Three-index conditions on a few orbitals: H₂GeF with Ge–F at 3.5 Å, (7e, 7o)

The model geometry is Cs, with these bond lengths in Å: Ge–F 1.75; each Ge–H 1.55. Angles: H1–Ge–H2 113°, H1–Ge–F 106°. From there Ge–F is set to 3.5 Å, the pieces moving rigidly. H is the Coulomb Hamiltonian of 7 electrons in the 7 natural orbitals of a ²A′ CASSCF/cc-pVDZ solution, with 18 inner orbitals (13 a′, 5 a″) kept full. This finite model is defined by its integrals in double precision, and its lower bounds say nothing about the continuum.

Orbitals (Cs labels; main atomic weights):
1 (a′): σ(Ge–H); H 1s 48%, Ge 4s 37%
2 (a″): σ(Ge–H); H 1s 58%, Ge 4p 41%
3 (a′): on Ge; Ge 4p 51%, Ge 4s 44%
4 (a′): F 2p
5 (a′): Ge 4p
6 (a′): σ*(Ge–H); H 1s 45%, Ge 4p 32%
7 (a″): σ*(Ge–H); Ge 4p 57%, H 1s 41%

The determinant Φ with occupations |2221000⟩ and unpaired spins up lies at −2175.8047 hartree. E is H's lowest doublet eigenvalue, in millihartree (mEh) from there, and −E will be called the correlation energy. On which orbitals must T1 and T2′ be imposed to mend the DQG lower bound?

Energy bounds are rounded outwards (lower ones down, upper ones up). The gaps and percentages that follow come from the printed numbers.

⟨H⟩ is linear in the one- and two-electron density matrices (the moments), so its minimum under conditions that every state obeys is a lower bound, here certified in interval arithmetic. The minimizing moments are called the optimum. With annihilators a, occupations n = a†a and their total N, ⟨B†B⟩ ≥ 0 for any linear combination B of monomials aa (D), a†a† (Q) or a†a (G). For aaa (T1) or a†aa (T2), the three-electron terms cancel in ⟨B†B + BB†⟩ ≥ 0. T2′ is ⟨B†B + CC†⟩ ≥ 0, where C is of type a†aa and B adds single annihilators to it. With S_z = S = 1/2, the sum rules are ⟨X(N↑ − 4)⟩ = ⟨X(N↓ − 3)⟩ = ⟨XS₊⟩ = 0 for X = 1 or a†a.

Full CI (404 ²A′ functions) gives a state Ψ with the leading weights |2221000⟩ 0.937, |2201200⟩ 0.035, |1121011⟩ 0.0069, |2021020⟩ 0.0044, |2111011⟩ 0.0038, |2021002⟩ 0.0032 and occupations 1.982, 1.973, 1.918, 1.000, 0.075, 0.030, 0.023. Ψ proves E ≤ −49.9963 and is numerically exact, so a lower bound's gap to that is its own slack. DQG gives E ≥ −54.81 in 0.5 s, a gap of 4.8137 mEh, or 9.6% of the correlation energy.

Restricted to k orbitals, T1 and T2′ are matrices with one row for each operator, or C(2k,3) + 2k C(2k,2) + 2k rows. The DQG optimum, with (uncertified) occupations 1.976, 1.972, 1.904, 1.000, 0.090, 0.030, 0.027, violates them by over 10⁻⁵ on 8 of the 21 pairs, 34 of the 35 triples and 35 of the 35 quadruples of orbitals. An eigenvalue is the least value of a condition's mean square over B with coefficients of norm 1. Each line below adds the conditions on one of the most violated sets to DQG, or on all sets of a size at once, as separate matrices.
orbitals | rows | lowest eigenvalue | E ≥ | DQG gap closed
{2,7} | 32 | −0.0017 | −54.78 | 0.6%
{1,3} | 32 | −0.0017 | −54.74 | 1.5%
{2,5,7} | 116 | −0.0065 | −54.56 | 5.2%
{3,6,7} | 116 | −0.0040 | −54.33 | 10%
{1,3,6} | 116 | −0.0040 | −54.40 | 8.5%
{2,3,5,7} | 288 | −0.0079 | −54.45 | 7.5%
{2,4,5,7} | 288 | −0.0068 | −54.52 | 6.0%
{1,2,5,7} | 288 | −0.0067 | −54.39 | 8.7%
{2,5,6,7} | 288 | −0.0065 | −54.08 | 15%
all pairs | 672 | – | −54.72 | 1.9%
all triples | 4060 | – | −53.46 | 28%

Now grow the best of those quadruples, 2 [σ(Ge–H)], 5 [Ge 4p] and 6, 7 [σ*(Ge–H)], by adding each time the orbital that exposes the lowest eigenvalue. The DQG optimum violates T1 on the set. Take B₁ = a₇↓a₆↑a₂↓ and B₂ = a₇↑a₆↓a₂↓ (braces are anticommutators).
rounded mean of | Ψ | DQG
{B₁†, B₁} = n₂↓n₆↑n₇↓ + (1−n₂↓)(1−n₆↑)(1−n₇↓) = 1 − n₂↓ − n₆↑ − n₇↓ + n₂↓n₆↑ + n₂↓n₇↓ + n₆↑n₇↓ | 0.0064 | 0.0043
{B₂†, B₂} = n₂↓n₆↓n₇↑ + (1−n₂↓)(1−n₆↓)(1−n₇↑) | 0.0045 | −0.0001
{B₁†, B₂} = [n₂↓ + (1−n₂↓)]a†₆↑a†₇↓a₇↑a₆↓ = a†₆↑a†₇↓a₇↑a₆↓ | −0.0052 | −0.0033
The last column's −0.0001 for B₂ is already impossible, and the cross term makes it worse. For B = B₁ + B₂, ⟨B†B + BB†⟩ = 0.0043 − 0.0001 − 2×0.0033 = −0.0024, against 0.0005 in Ψ.
The DQG optimum violates T2′ on the set. Take B₁ = a†₇↑a₅↓a₂↑ and B₂ = a†₅↑a₇↓a₂↑.
rounded mean of | Ψ | DQG
{B₁†, B₁} = n₂↑n₅↓(1−n₇↑) + (1−n₂↑)(1−n₅↓)n₇↑ = n₇↑ + n₂↑n₅↓ − n₂↑n₇↑ − n₅↓n₇↑ | 0.042 | 0.044
{B₂†, B₂} = n₂↑(1−n₅↑)n₇↓ + (1−n₂↑)n₅↑(1−n₇↓) | 0.005 | −0.001
{B₁†, B₂} = −[n₂↑ + (1−n₂↑)]a†₅↑a†₅↓a₇↓a₇↑ = −a†₅↑a†₅↓a₇↓a₇↑ | −0.007 | −0.013
The last column's −0.001 for B₂ is already impossible, and the cross term makes it worse. For B = B₁ + 3B₂, ⟨B†B + BB†⟩ = 0.044 − 9×0.001 − 6×0.013 = −0.043, against 0.045 in Ψ. With 288 rows on {2,5,6,7} (0.6 s), E ≥ −54.08: 15% of the DQG gap is closed.

Adding orbital 1, 3 or 4 would expose an eigenvalue of −0.0034, −0.0055 or −0.0012, so 3 [on Ge] is next. The previous optimum violates T1 on the enlarged set. Take B₁ = a₆↓a₅↑a₂↑ and B₂ = a₇↓a₅↑a₃↑.
rounded mean of | Ψ | optimum
{B₁†, B₁} = n₂↑n₅↑n₆↓ + (1−n₂↑)(1−n₅↑)(1−n₆↓) = 1 − n₂↑ − n₅↑ − n₆↓ + n₂↑n₅↑ + n₂↑n₆↓ + n₅↑n₆↓ | 0.0067 | 0.0063
{B₂†, B₂} = n₃↑n₅↑n₇↓ + (1−n₃↑)(1−n₅↑)(1−n₇↓) | 0.0022 | 0.0003
{B₁†, B₂} = [n₅↑ + (1−n₅↑)]a†₂↑a†₆↓a₇↓a₃↑ = a†₂↑a†₆↓a₇↓a₃↑ | −0.0035 | −0.0038
In the last column the cross term's size exceeds the Cauchy–Schwarz limit √(0.0063×0.0003) = 0.0014. For B = B₁ + 2B₂, ⟨B†B + BB†⟩ = 0.0063 + 4×0.0003 − 4×0.0038 = −0.0077, against 0.0015 in Ψ.
The previous optimum violates T2′ on the enlarged set. Take B₁ = a†₃↑a₇↓a₂↓ and B₂ = a†₇↑a₇↓a₆↓.
rounded mean of | Ψ | optimum
{B₁†, B₁} = n₂↓(1−n₃↑)n₇↓ + (1−n₂↓)n₃↑(1−n₇↓) = n₃↑ − n₂↓n₃↑ + n₂↓n₇↓ − n₃↑n₇↓ | 0.0079 | 0.0056
{B₂†, B₂} = n₆↓(1−n₇↑)n₇↓ + (1−n₆↓)n₇↑(1−n₇↓) | 0.0003 | 0.0003
{B₁†, B₂} = [n₇↓ + (1−n₇↓)]a†₂↓a†₇↑a₆↓a₃↑ = a†₂↓a†₇↑a₆↓a₃↑ | −0.0012 | −0.0034
In the last column the cross term's size exceeds the Cauchy–Schwarz limit √(0.0056×0.0003) = 0.0013. For B = B₁ + 2B₂, ⟨B†B + BB†⟩ = 0.0056 + 4×0.0003 − 4×0.0034 = −0.0068, against 0.0043 in Ψ. With 580 rows on {2,3,5,6,7} (0.9 s), E ≥ −53.08: 36% of the DQG gap is closed.

Adding orbital 1 or 4 would expose an eigenvalue of −0.0059 or −0.0022, so 1 [σ(Ge–H)] is next. The previous optimum violates T1 on the enlarged set. Take B₁ = a₇↑a₅↓a₃↓ and B₂ = a₇↑a₅↓a₁↓.
rounded mean of | Ψ | optimum
{B₁†, B₁} = n₃↓n₅↓n₇↑ + (1−n₃↓)(1−n₅↓)(1−n₇↑) = 1 − n₃↓ − n₅↓ − n₇↑ + n₃↓n₅↓ + n₃↓n₇↑ + n₅↓n₇↑ | 0.0024 | 0.0047
{B₂†, B₂} = n₁↓n₅↓n₇↑ + (1−n₁↓)(1−n₅↓)(1−n₇↑) | 0.0058 | 0.0038
{B₁†, B₂} = [n₅↓n₇↑ − (1−n₅↓)(1−n₇↑)]a†₃↓a₁↓ = −(1 − n₅↓ − n₇↑)a†₃↓a₁↓ | 0.0033 | 0.0069
In the last column the cross term's size exceeds the Cauchy–Schwarz limit √(0.0047×0.0038) = 0.0042. For B = B₁ − B₂, ⟨B†B + BB†⟩ = 0.0047 + 0.0038 − 2×0.0069 = −0.0053, against 0.0016 in Ψ.
The previous optimum violates T2′ on the enlarged set. Take B₁ = a†₂↓a₅↓a₃↓ and B₂ = a†₂↓a₅↓a₁↓.
rounded mean of | Ψ | optimum
{B₁†, B₁} = (1−n₂↓)n₃↓n₅↓ + n₂↓(1−n₃↓)(1−n₅↓) = n₂↓ − n₂↓n₃↓ − n₂↓n₅↓ + n₃↓n₅↓ | 0.0044 | 0.0069
{B₂†, B₂} = n₁↓(1−n₂↓)n₅↓ + (1−n₁↓)n₂↓(1−n₅↓) | 0.0084 | 0.0060
{B₁†, B₂} = [(1−n₂↓)n₅↓ − n₂↓(1−n₅↓)]a†₃↓a₁↓ = −(n₂↓ − n₅↓)a†₃↓a₁↓ | 0.0048 | 0.0085
In the last column the cross term's size exceeds the Cauchy–Schwarz limit √(0.0069×0.0060) = 0.0064. For B = B₁ − B₂, ⟨B†B + BB†⟩ = 0.0069 + 0.0060 − 2×0.0085 = −0.0041, against 0.0032 in Ψ. With 1,024 rows on {1,2,3,5,6,7} (2.3 s), E ≥ −50.257: 95% of the DQG gap is closed.

Orbital 4 [F 2p] comes last. With 1,652 rows on {1,2,3,4,5,6,7} (7.6 s), E ≥ −50.0212: 99.5% of the DQG gap is closed, and 0.0249 mEh (0.050% of the correlation energy) is left.

Leaving one orbital out loses part of the full gain, from DQG to T1 and T2′ on all orbitals:
orbital | occupation in Ψ | E ≥ | share of the full gain lost
1 [σ(Ge–H)] | 1.982 | −52.78 | 58%
2 [σ(Ge–H)] | 1.973 | −52.19 | 45%
3 [on Ge] | 1.918 | −52.86 | 59%
4 [F 2p] | 1.000 | −50.257 | 4.9%
5 [Ge 4p] | 0.075 | −50.390 | 7.7%
6 [σ*(Ge–H)] | 0.030 | −52.61 | 54%
7 [σ*(Ge–H)] | 0.023 | −52.71 | 56%

So 6 of the 7 orbitals, with 62% of the rows, bring 95% of what all 7 gain.